Contact forces on a line: energy bounds for AAABBB with masses 1 : 1

Particles on a continuous line, at zero total momentum, have H = Σpᵢ²/2mᵢ − Σgᵢⱼ δ(xᵢ − xⱼ), with ħ = 1, masses m_A = 1 and m_B = 1, and couplings g_AA = 1, g_AB = 3 and g_BB = 3. Like particles are bosons. Bound the bottom E of the spectrum of AAABBB, and test its stability.

Bounds given as decimals are rounded outwards (lower ones down, upper ones up), and decimal values of ε down. Percentages come from the printed numbers.

Pairs. If the kinetic energy is shared out as Σaᵢⱼpᵢⱼ², with pᵢⱼ conjugate to xᵢ − xⱼ, each attractive pair contributes at least −g²/4a. With μ the reduced mass, the naive a = 1/(10μ) drops the pairs' overall motion, and Hall and Post's a = (mᵢ + mⱼ)/(2μΣm) does not. Their optimized version also mixes spectators' momenta into each pᵢⱼ (particles are numbered alphabetically). Percentages are gaps to the best upper bound, relative to its size.
The attractive pairs AA, AB and BB get a = (1/5, 1/5, 1/5) and E ≥ 3 × (−5/4) + 9 × (−45/4) + 3 × (−45/4) = −555/4 (129%), or a = (1/3, 1/3, 1/3) and E ≥ 3 × (−3/4) + 9 × (−27/4) + 3 × (−27/4) = −333/4 (38%). With p₁₂ = (p₁ − p₂)/2, p₁₄ = (p₁ − p₄)/2 − (5/58)(p₂ + p₃) − (3/58)(p₅ + p₆) and p₄₅ = (p₄ − p₅)/2, the shares can be a = (0.13808, 0.38454, 0.35756), rounded down, and E ≥ −76.97 (27%).

Orderings. Cut space into the orderings of the particles, and split each contact's g into shares y and y′ for the two orderings that meet there. In one ordering, give the particles numbers u that step up by y from left to right. Completing the squares |∂ᵢΨ + 2mᵢuᵢΨ|², with Σmu shifted to 0, absorbs those shares and leaves the energy ε = −2[Σmu² − (Σmu)²/Σm], so E ≥ min ε. One choice is y = g/2. Another is Barta's, 2mᵢuᵢ = −∂ᵢ ln ψ for ψ = exp(−Σκᵢⱼ|xᵢ − xⱼ|) with κ = μg, and then ε is ψ's local energy. Mirror images are counted together.
Here κ = 1/2 (AA), 3/2 (AB) and 3/2 (BB).
ordering | ε for y = g/2 | 2mu from ψ | its ε
AAABBB | −187/4 | −11/2, −9/2, −7/2, 3/2, 9/2, 15/2 | −283/4
AABABB | −785/12 | −11/2, −9/2, −3/2, −1/2, 9/2, 15/2 | −259/4
AABBAB | −785/12 | −11/2, −9/2, −3/2, 3/2, 5/2, 15/2 | −235/4
AABBBA | −785/12 | −11/2, −9/2, −3/2, 3/2, 9/2, 11/2 | −211/4
ABAABB | −219/4 | −11/2, −9/2, −3/2, −1/2, 9/2, 15/2 | −259/4
ABABAB | −315/4 | −11/2, −9/2, −3/2, 3/2, 5/2, 15/2 | −235/4
ABABBA | −315/4 | −11/2, −9/2, −3/2, 3/2, 9/2, 11/2 | −211/4
ABBAAB | −689/12 | −11/2, −9/2, −3/2, 3/2, 5/2, 15/2 | −235/4
BAAABB | −449/12 | −15/2, −5/2, −3/2, −1/2, 9/2, 15/2 | −283/4
BAABAB | −689/12 | −15/2, −5/2, −3/2, 3/2, 5/2, 15/2 | −259/4
Halving is limited by ABABAB, where u = (0, 3/2, 3, 9/2, 6, 15/2) and E ≥ −2[495/4 − (45/2)²/6] = −315/4 (30%). Barta's choice is limited by AAABBB, and gives E ≥ −283/4 (17%).

Best shares. Maximizing min ε, with y + y′ ≥ g at each contact, is a convex problem, whose solution is rounded here. The last column compares its multipliers with the orderings' probabilities in the best one-term trial state shown below, each rounded so that they add up to 1.
ordering | y | ε | probability
AAABBB | 0.5, 0.5, 2.109, 1.5, 1.5 | −60.66 | 0.091 / 0.075
AABABB | 0.5, 1.398, 0.891, 2.026, 1.5 | −60.65 | 0.097 / 0.088
AABBAB | 0.5, 1.488, 1.5, 0.974, 1.984 | −60.64 | 0.105 / 0.106
AABBBA | 0.5, 1.585, 1.5, 1.5, 1.016 | −60.65 | 0.119 / 0.144
ABAABB | 0.741, 1.602, 0.5, 2.119, 1.5 | −60.65 | 0.095 / 0.088
ABABAB | 0.799, 1.512, 1.374, 0.881, 2.051 | −60.65 | 0.104 / 0.106
ABABBA | 0.871, 1.415, 1.5, 1.5, 0.949 | −60.64 | 0.119 / 0.144
ABBAAB | 0.877, 1.5, 1.626, 0.5, 2.129 | −60.66 | 0.102 / 0.106
BAAABB | 2.259, 0.5, 0.5, 2.212, 1.5 | −60.64 | 0.080 / 0.065
BAABAB | 2.201, 0.5, 1.5, 0.788, 2.123 | −60.65 | 0.088 / 0.078
So E ≥ −60.66, and with six decimals in y, E ≥ −60.65 (0.25%, 0.1 s).

Upper bounds. The state exp(−Σ c × gap between neighbours) is continuous if each rate c depends only on the two groups that the gap separates, and an ordering then has weight Π1/c, as does its mirror image.
Barta's ψ has c = 11/2 (A|AABBB), 15/2 (B|AAABB), 10 (AA|ABBB), 10 (AB|AABB), 12 (BB|AAAB), 27/2 (AAA|BBB) and 23/2 (AAB|ABB), and the weighted mean of its ε gives E ≤ −60.21. A sum of six such terms gives −60.50 (9.6 s).

Result. The same method bounds the fragments, whose energies are the break-up thresholds. For the whole cluster, −60.65 ≤ E ≤ −60.50. The thresholds obey E(AABBB) ≥ −39.69, E(AAABB) ≥ −30.10, E(ABBB) + E(AA) ≥ −22.75 and E(AABB) + E(AB) ≥ −20.49, and the rest are no lower than the last, so AAABBB is stable by at least 20.